Twelve s and d bosons between the U(5), O(6) and SU(3) limits: the lowest L = 6 level

In the interacting boson model of a nucleus, twelve bosons occupy one s and five d states. With n_d the number of d bosons, d̃_m = (−1)^m d_(−m) and T_k = [d† × d̃] coupled to rank k,
H = 9 n_d − Q·Q, Q = d†s + s†d̃ − 0.4 (√7/2) T₂,
in units of the quadrupole strength. Bound E, the lowest energy with angular momentum L = 6.

After allowing for any numerical error, bounds are rounded outwards (lower ones down, upper ones up), and gaps come from the printed numbers. In the pair matrices, diagonal elements are rounded down, and the others away from zero.

Q = 0.6 Q′ + 0.4 Q″ mixes generators of O(6) and SU(3), so Q·Q = 0.6 Q′·Q′ + 0.4 Q″·Q″ − 0.42 T₂·T₂. In the labels σ of O(6) and τ of O(5), Q′·Q′ = σ(σ + 4) − τ(τ + 3), while Q″·Q″ = C/2 − 3L(L + 1)/8 with the SU(3) Casimir C = λ² + μ² + λμ + 3λ + 3μ, and T₂·T₂ = [4n_d(n_d + 5) − 4τ(τ + 3) + L(L + 1)]/14. So at L = 6, H = f − 0.6 σ(σ + 4) − 0.2 C, with f = 9.6 n_d + 0.12 n_d² + 0.48 τ(τ + 3) + 7.56, and E is at least the sum of the parts' minima. This L allows τ = 3, 4, 5, 6, 7, … with n_d = τ, τ + 2, …, and f is least at n_d = 3, τ = 3. With σ ≤ 12 and C ≤ 24·27 (at λ = 24, μ = 0), E ≥ 46.08 − 115.2 − 129.6 ≥ −198.72. The first two parts both conserve τ, and together are tridiagonal in n_d, since σ(σ + 4) = 12·16 − P†P with P = d̃·d̃ − s². At τ = 3 the diagonal is (−25.92, −9.6, 17.28, 54.72, 102.72) and the off-diagonal −0.6·(√1584, √2184, √1800, √816), with no eigenvalue below −48.33. Next, τ = 4 has none below −37.95, τ = 5 none below −25.65 and τ = 6 none below −11.49, nor do the remaining τ. So E ≥ −48.33 − 129.6 ≥ −177.93.

H is also a sum over 66 pairs, once one-body terms are shared among 11 partners. On the pair states (s², d²) of spin 0, (sd, d²) of spin 2 and d² of spin 4, the pair Hamiltonian, rounded so that its lowest eigenvalues can only fall, is [−0.9091, −4.4722; −4.4722, 0.8436], [−1.7528, 1.4967; 1.4967, 1.5236] and 1.2436, with lowest eigenvalues ≥ −4.5901, −2.3336 and 1.2436. So E ≥ 66·(−4.5901) ≥ −302.95. Fixing ⟨L·L⟩ = 42 gives −184.27. That optimum is no state, since its unrounded moments give ⟨|d†s − s†d̃|²⟩ ≈ −135 and ⟨T₃·T₃⟩ ≈ −17.

Squares of one-body operators can't be negative, so they can be subtracted from H first, as can any multiple of L·L − 42, which vanishes in this sector. The best choice, rounded, is O₁†·O₁ + 0.31 T₃·T₃ + 0.417 (L·L − 42), with O₁ = −0.3 d†s + 0.42 s†d̃ + 0.05 (√7/2) T₂. The pair matrices become [−0.7256, −3.9087; −3.9087, 6.4055], [−2.0781, 1.4855; 1.4855, 3.2301] and −2.4582, with lowest eigenvalues ≥ −2.4508, −2.4656 and −2.4582. So E ≥ 66·(−2.4656) ≥ −162.73. Unrounded, the bound is −162.25. Reoptimized, it falls to −164.79 without the squares of rank 2 and −162.42 without T₃·T₃, while any other one kind can be left out to these digits.

The lowest L = 6 states of the three symmetry limits, and diagonalization (243 states), give upper bounds. The relaxations' moments are uncertified.
source | bound on E | ⟨n_d⟩ | ⟨n_d²⟩ | ⟨Q·Q⟩
U(5) vibrator | ≤ −76.31 | 3.00 | 9.00 | 103.32
O(6) γ-soft rotor | ≤ −126.66 | 5.77 | 36.00 | 178.59
SU(3) rotor | ≤ −129.52 | 7.96 | 65.89 | 201.13
diagonalization | ≤ −153.45 | 5.79 | 36.14 | 205.58
with squares (30 ms) | ≥ −162.25 | 5.37 | 36.55 | 210.54
pairs and L·L (20 ms) | ≥ −184.27 | 4.69 | 56.24 | 226.45
So −162.25 ≤ E ≤ −153.45, with the lower bound from the unrounded squares, which aren't printed. Relative to the quadrupole energy 205.58, the gaps are 22% for the separate Casimirs, 12% for the tridiagonal bound, 15% for pairs with ⟨L·L⟩ fixed and 4.3% with squares. Those last two fix only the mean of L·L, and mixing 7/100 of the true L = 24 level into the L = 0 one meets that at the energy (7/100)·82.08 + (93/100)·(−174.73) ≈ −156.75, which no positivity condition could exclude.

Two lower bounds and the upper bound, for even L up to 8:
L | tridiagonal | with squares | E ≤
0 | −204.64 | −179.28 | −174.73
2 | −199.24 | −176.90 | −171.54
4 | −190.31 | −171.29 | −164.35
6 | −177.93 | −162.25 | −153.45
8 | −162.15 | −149.43 | −139.10
E(2) − E(0) lies between −2.17 and 7.74, so these bounds don't order the two.